Bounds from closed walks for the Hubbard model on the Lieb lattice at n = 1

Spin-½ electrons move on an infinite two-dimensional lattice with sites A, B and C in each cell. Each cell's bonds, with the far end's cell offset in brackets, are A–B, A–C, B–A(1,0), C–A(0,1). Coordination numbers are 4 for A, and 2 for B and C.

  H = −Σ_bonds t T_ij + Σ_sites U d_i,

with T_ij = Σ_σ (c†_iσ c_jσ + h.c.), n_i = n_i↑ + n_i↓ and d_i = n_i↑ n_i↓. Here t = 1 and U = 5. There is n = 1 electron per site, and e is the ground-state energy per site. What do closed walks prove about e and ⟨d⟩?

Bounds are rounded outwards (lower ones down, upper ones up). Gaps come from the printed bounds, as does the percentage after “at least”, which is rounded down.

The Langer–Mattis bound. The lattice is bipartite, with A on one side and B and C on the other, so averaging over particle–hole conjugation makes every ⟨n_iσ⟩ = ½. Then b_iσ = (2n_i,−σ − 1)c_iσ has {b, b†} = 1 and ⟨{c, b†}⟩ = 0, so c and b obey Pauli's principle as two orbitals would. Since d = (c†b + b†c)/4 + n_σ/2, H is quadratic in them apart from U/4 per site, and a level ε of the hopping matrix gives the block [[ε, 0.625], [0.625, 0]] for each spin. Filling the negative levels gives
  e ≥ 1.25 − avg √(ε² + 1.5625),
where avg is the mean over that matrix's spectrum. The Fermi sea in a staggered magnetic field ±Δ has ⟨d_i⟩ = ¼ − m_i², m_i being its staggered shift of ⟨n_i↑⟩. With |U|m² ≥ 2Δm − Δ²/|U|,
  e ≤ 1.25 + Δ²/5 − avg √(ε² + Δ²).

At wave vector k the levels solve ε³ − (4 + 2 cos k₁ + 2 cos k₂)ε = 0. Let w count the walks of j steps to each site. Then Σw², averaged over the start, is M_2j = avg ε^2j.
  From A, by j:
    1: 1 on B(−1,0), C(0,−1), B, C. Σw² = 4.
    2: 4 on A; 1 on A(−1,0), A(0,−1), A(0,1), A(1,0). Σw² = 20.
    3: 5 on B(−1,0), C(0,−1), B, C; 1 on B(−2,0), B(−1,−1), C(−1,−1), C(−1,0), B(−1,1), C(0,−2), B(0,−1), B(0,1), C(0,1), C(1,−1), B(1,0), C(1,0). Σw² = 112.
    4: 20 on A; 8 on A(−1,0), A(0,−1), A(0,1), A(1,0); 2 on A(−1,−1), A(−1,1), A(1,−1), A(1,1); 1 on A(−2,0), A(0,−2), A(0,2), A(2,0). Σw² = 676.
    5: 28 on 4 sites; 10 on 8 sites; 9 on 4 sites; 2 on 8 sites; 1 on 12 sites. Σw² = 4304.
    6: 112 on A; 57 on 4 sites; 24 on 4 sites; 12 on 4 sites; 3 on 8 sites; 1 on 4 sites. Σw² = 28496.
  From B (and likewise C), by j:
    1: 1 on A, A(1,0). Σw² = 2.
    2: 2 on B; 1 on B(−1,0), C(0,−1), C, C(1,−1), B(1,0), C(1,0). Σw² = 10.
    3: 5 on A, A(1,0); 1 on A(−1,0), A(0,−1), A(0,1), A(1,−1), A(1,1), A(2,0). Σw² = 56.
    4: 10 on B; 6 on 6 sites; 2 on B(0,−1), B(0,1); 1 on 14 sites. Σw² = 338.
    5: 28 on A, A(1,0); 10 on A(0,−1), A(0,1), A(1,−1), A(1,1); 9 on A(−1,0), A(2,0); 2 on A(−1,−1), A(−1,1), A(2,−1), A(2,1); 1 on A(−2,0), A(0,−2), A(0,2), A(1,−2), A(1,2), A(3,0). Σw² = 2152.
    6: 56 on B; 38 on 4 sites; 37 on B(−1,0), B(1,0); 20 on B(0,−1), B(0,1); 12 on 4 sites; 11 on 8 sites; 10 on B(−2,0), B(2,0); 2 on 10 sites; 1 on 14 sites. Σw² = 14248.
So M_2 = (4 + 2 × 2)/3 = 8/3, M_4 = (20 + 2 × 10)/3 = 40/3, M_6 = (112 + 2 × 56)/3 = 224/3, M_8 = (676 + 2 × 338)/3 = 1352/3, M_10 = 8608/3 and M_12 = 56992/3.

In x = ε², the square root has negative even derivatives and positive odd ones. So Gauss's quadrature overestimates its mean, and Radau's, with an extra node at x = 0, underestimates it.
  One Gauss node, at M_2: e ≥ 1.25 − √(8/3 + 1.5625) ≥ −0.8065.
  One Radau node, at M_4/M_2 = 5 with weight M_2²/M_4 = 8/15, and Δ = 2.1: 1.25 + 0.882 − (7/15) × 2.1 − (8/15)√(5 + 4.41) gives e ≤ −0.4840.
More nodes are zeros of the orthogonal polynomials P_(j+1) = εP_j − a_j P_(j−1), with a_j = 8/3, 7/3, 9/7, 71/21, 245/213, 6987/2485. Each sum is of weight × square root, and its bound is certified from unrounded values.
  Gauss, to M_6: 7x² − 44x + 24 = 0 at 0.60337 and 5.68234; 0.59376 × 1.47169 + 0.40624 × 2.69162 ≈ 1.96727, so e ≥ −0.7173.
  Radau, to M_8, Δ = 2.1: 3x² − 29x + 61 = 0 at 3.09328 and 6.57338; 0.38798 × 2.10000 + 0.38975 × 2.73921 + 0.22227 × 3.31412 ≈ 2.61899, so e ≤ −0.4869.
  Gauss, to M_10: 71x³ − 768x² + 1957x − 280 = 0 at 0.15202, 3.75358 and 6.91130; 0.44511 × 1.30940 + 0.39142 × 2.30566 + 0.16347 × 2.91098 ≈ 1.96117, so e ≥ −0.7112.
  Radau, to M_12, Δ = 2.1: 35x³ − 477x² + 1916x − 2139 = 0 at 1.86049, 4.55231 and 7.21576; 0.36294 × 2.10000 + 0.19966 × 2.50409 + 0.32326 × 2.99371 + 0.11414 × 3.40966 ≈ 2.61907, so e ≤ −0.4870.
Walks of 16 steps give −0.7108 ≤ e ≤ −0.4870, and of 24 or 32 steps give −0.7107 ≤ e ≤ −0.4870, in <0.1 s. By Radau's rule the lower formula is at most −0.7106.

Anderson's bound instead spreads one cell of H − μN over equivalent terms of an operator h on the sites A01 B01 C10 A11 B11 C11, numbered from 1, and takes its lowest level over all particle numbers. Sites are named by position, so B10 is site B of cell (1,0). The best weights, at μ = 2.5, round to
  h = −0.41 T_12 − 1.27 T_24 − 2.32(T_34 + T_45 + T_46)/3 − 0.26 d_1 + 5.26 d_4 + 6.68 d_2 + 3.32(d_3 + d_5 + d_6)/3 + 0.13 n_1 − 2.63 n_4 − 3.34 n_2 − 1.66(n_3 + n_5 + n_6)/3.
With 0, 1, 2, … electrons the lowest levels are about 0.00, −4.51, −7.63, −8.60, −9.06, −9.502, −9.507, −9.502, −9.06, −8.60, −7.63, −4.51, 0.00. The proved minimum gives e ≥ [−9.5069 + 2.5 × 3]/3 ≥ −0.6690. A separate certificate, not shown, has less rounded coefficients, and its own minimum over all particle numbers gives −0.6687.
Below, U varies, and the best bounds' gap is relative to |upper bound|.
U | Langer–Mattis | cluster | upper bound | gap
1.25 | −1.0892 | −1.1249 | −1.0115 | 7.7%
2.5 | −0.9358 | −0.9465 | −0.7829 | 20%
5 | −0.7107 | −0.6687 | −0.4870 | 37%
10 | −0.4573 | −0.3715 | −0.2603 | 43%
20 | −0.2547 | −0.1841 | −0.1325 | 39%
The cluster is better at U = 5, 10 and 20. At large U the two formulas tend to −(16/3)/|U| and −(8/3)/|U|.

At U = 5, a matrix-product state of bond dimension 120 on independent strips improves the upper bound to −0.4970, so at least 4% of the gap between the two 32-step bounds lies on the upper side. Thus −0.6687 ≤ e ≤ −0.4970. The lower bound comes from the separate certificate for the cluster. Since e is concave in U with slope ⟨d⟩, the chord to U = 10 gives ⟨d⟩ ≥ (−0.3715 + 0.4970)/5 ≥ 0.025, and that to U = 1.25 gives ⟨d⟩ ≤ (−0.4970 + 1.0892)/3.75 ≤ 0.158. Uncertified, the lower formula's slope is 0.073, and the best trial state has 0.071.